Barta's bound for the XY model on a polyhedron of 12 triangles and 5 quadrilaterals

For 13 spins 1/2, H = Σ (−SᵢˣSⱼˣ − SᵢʸSⱼʸ) over 28 bonds: the path 1–2–…–13, 1–3, 1–4, 1–7, 2–8, 2–9, 3–5, 3–9, 4–6, 5–11, 5–12, 6–12, 7–13, 8–10, 9–11, 10–13, 11–13. Bound the lowest energy E with total Sᶻ = 1/2, and the step from E to the lowest energy with Sᶻ = 3/2.

Bounds are rounded outwards (lower ones down, upper ones up) unless marked “about”, and the stars' minima are rounded down. Errors and the step's range come from the printed bounds.

Every exchange element is −1/2, though the graph has odd loops, so E ≥ min Hψ/ψ for any ψ > 0 on the 1716 configurations with 6 spins down. If a counts antiparallel bonds, ψ = 1 has Hψ/ψ = −0.5a. As a is at most 22 and averages 28×2×6×7/(13×12) = 196/13, −11 ≤ E ≤ −7.538.

Take ψ = tᵃ with t = 1.11. Exchanging an antiparallel bond's spins adds −½t^(the change in a) to the diagonal energy. The worst configuration at each a:
a | configurations | down spins of the worst | Hψ/ψ
22 | 2 | {1,5,6,8,9,13} | −½(8t⁻² + 6t⁻³ + 6t⁻⁴ + 2t⁻⁶) ≥ −7.951
21 | 4 | {2,3,4,7,10,12} | −½(2 + 4t⁻¹ + 2t⁻² + 3t⁻³ + 9t⁻⁴ + t⁻⁶) ≥ −7.942
20 | 28 | {2,4,5,7,10,11} | −½(2t + 2 + 4t⁻¹ + 4t⁻² + 2t⁻³ + 6t⁻⁴) ≥ −8.243
19 | 36 | {1,3,6,8,10,12} | −½(2t + 2 + 4t⁻¹ + 9t⁻² + 2t⁻³) ≥ −8.296
18 | 154 | {1,2,5,6,10,11} | −½(t + 7 + 7t⁻¹ + 3t⁻²) ≥ −8.426
17 | 252 | {3,5,6,7,9,10} | −½(t² + 4t + 6 + 4t⁻¹ + 2t⁻²) ≥ −8.450
16 | 314 | {1,4,5,8,10,11} | −½(2t² + 6t + 6 + 2t⁻¹) ≥ −8.464
15 | 300 | {3,5…9} | −½(t⁴ + 5t² + 3t + 2 + 4t⁻¹) ≥ −8.307
14 | 220 | {4,5,6,8,9,10} | −½(2t⁴ + 4t² + 4t + 4) ≥ −8.203
13 | 172 | {4…8,10} | −½(2t⁴ + 2t³ + 5t² + 3t + 1) ≥ −8.131
12 | 118 | {3,4,5,9,10,11} | −½(8t³ + 4t²) ≥ −7.935
11 | 64 | {2,6…10} | −½(2t⁴ + 3t³ + 6t²) ≥ −7.266
10 | 28 | {1,2,4,6,7,8} | −½(t⁶ + 2t⁴ + 5t³ + 2t) ≥ −6.983
9 | 12 | {1…5,9} | −½(t⁶ + 2t⁴ + 2t³ + 2t² + 2t) ≥ −6.164
8 | 12 | {1,3…7} | −½(2t⁶ + 4t⁴ + 2t³) ≥ −6.275
So E ≥ −8.464. Raising t worsens the row a = 16, and lowering it a = 18. Numerically, those values of a hold 21% and 16% of the true state's weight.

For comparison, a star of d bonds with Sᶻ = m has its lowest level at −Δ/4 − ½√((d+1)²/4 + (Δ² − 1)m²) if |m| ≤ (d − 1)/2, where Δ = 0 is the zz coupling. Its polarized states, at Δd/4, lie higher. H is half the sum of the stars of 4 and 5 bonds around every site, with the minima −½√(2.5² − 1×0.5²) and −6/4, so E ≥ ½(−9×1.225 − 4×1.5) = −8.5125.

The eigenvector certifies −7.90336 ≤ E ≤ −7.90335. Barta's and Rayleigh's bounds, each optimized, with parameters counted after symmetry and errors relative to that upper end:
  tᵃ (1 parameter): −8.450 (6.9%) and −7.868 (0.45%)
  a factor per bond and site (8 parameters): −8.365 (5.8%) and −7.877 (0.33%)
  + pairs at distance 2 (15 parameters, 0.1 s): −8.007 (1.3%) and −7.90239 (0.012%)
  + all pairs (15 parameters): −8.007 (1.3%) and −7.90239 (0.012%)
Rayleigh's best t is about 1.139, and at its unrounded value Barta's bound is about −8.6.

With 5 spins down, such functions give [−7.605, −7.51167]. So by them alone the step lies between −7.605 + 7.90239 = 0.29739 and −7.51167 + 8.007 = 0.49533. That sector's eigenvector certifies [−7.51235, −7.51234], and the two eigenvectors narrow the difference to [0.391, 0.39102].